A Delsarte–Yudin test of orthogonal simplices with 3, 3 and 6 vertices as a ground state of 1/r on S⁸

N = 12 classical particles lie on the unit sphere in ℝ⁹, and r is the chord between two. The energy E sums 1/r over all 66 pairs, and E₀ is its minimum. The candidate is the vertices of regular simplices of 3, 3 and 6 points, centred at 0 in mutually orthogonal subspaces.

Bounds are rounded outwards (lower ones down, upper ones up). Unlike other decimals, differences from a bound (also as percentages) use its printed value, and shares of the slack are rounded so that they add up.

The simplices contain 6 pairs with inner product −1/2 and 15 pairs with inner product −1/5, and the other 45 pairs are orthogonal.

With t = x·y = 1 − r²/2, a pair has f(t) = 1/(2 − 2t)^(1/2). The zonal polynomials of S⁸ are P₁ = t, P₂ = (9t² − 1)/8, P₃ = (11t³ − 3t)/8, P₄ = (143t⁴ − 66t² + 3)/80, P₅ = (39t⁵ − 26t³ + 3t)/16, … Decimals are calculated from unrounded values, and then rounded.
t | partners n (mean) | f | P₂ | P₃ | P₄ | P₅
−1/2 | 1 | 0.5773503 | 5/32 | 1/64 | −73/1280 | 17/512
−1/5 | 5/2 | 0.6454972 | −2/25 | 8/125 | 23/3125 | −79/3125
0 | 15/2 | 0.7071068 | −1/8 | 0 | 3/80 | 0
So E/N = ½ Σ n f = 3.747197. The candidate's structure factors S_k = 1 + Σ n P_k are S₁ = 0, S₂ = 3/160, S₃ = 1881/1600, S₄ = 198819/160000, S₅ = 310401/320000, so it's a 1-design. Any configuration's S_k are sums of squares, and for h = Σ c_k P_k,
2E/N = 12c₀ − h(1) + Σ n (f − h) + Σ_(k≥1) c_k S_k.
A bound needs h ≤ f and c₁, c₂, … ≥ 0.

Interpolating f at its own −1/2, −1/2, −1/5, −1/5, 0, 0 gives Newton coefficients 0.5773503, 0.1924501, 0.1156881, 0.0788248, 0.06682042, 0.05891905, and h = 0.7410349 + 0.4178321 P₁ + 0.2964832 P₂ + 0.1834959 P₃ + 0.08352844 P₄ + 0.02417192 P₅. It proves E₀/N ≥ 3.5729, and misses the candidate by (c₂S₂ + c₃S₃ + c₄S₄ + c₅S₅)/2 ≈ 0.174.

In an ideal 2-design, the 11 partners would have Σt = −1, Σt² = 1/3. Radau quadrature puts them at −1 and the root of 15t + 1, with weights 0.29, 10.71. The divided differences of f at −1, −1/15, −1/15 are
order 0: 0.5, 0.6846532, 0.6846532
order 1: 0.1978427, 0.3209312
order 2: 0.1318805
Newton's products expand as
t + 1 = 1 + P₁
(t + 1)(t + 1/15) = 8/45 + (16/15) P₁ + (8/9) P₂
So h = 0.7212881 + 0.3385153 P₁ + 0.1172271 P₂. The slack f − h = (t + 1)(t + 1/15)² f⁽³⁾(ξ)/6 is nonnegative, like every derivative of f. Hence E₀/N ≥ (12c₀ − h(1))/2 ≈ (12 × 0.7212881 − 1.177031)/2, and
3.73921 ≤ E₀/N ≤ 3.74720.

These bounds differ by 0.00799, which is 2.3% of the 0.355 saved over random positions. Of the slack, 43.8% comes from t = −1/2, 20.2% from t = −1/5, 22.2% from t = 0 and 13.8% from S₂. The candidate is not a ground state: numerical descent reaches a verified E/N ≤ 3.74699, which is below the candidate's E/N by 0.00021, or 2.6% of the gap. So 3.73921 ≤ E₀/N ≤ 3.74699.

Lower degrees give 3.723 (degree 1, contacts at −0.091).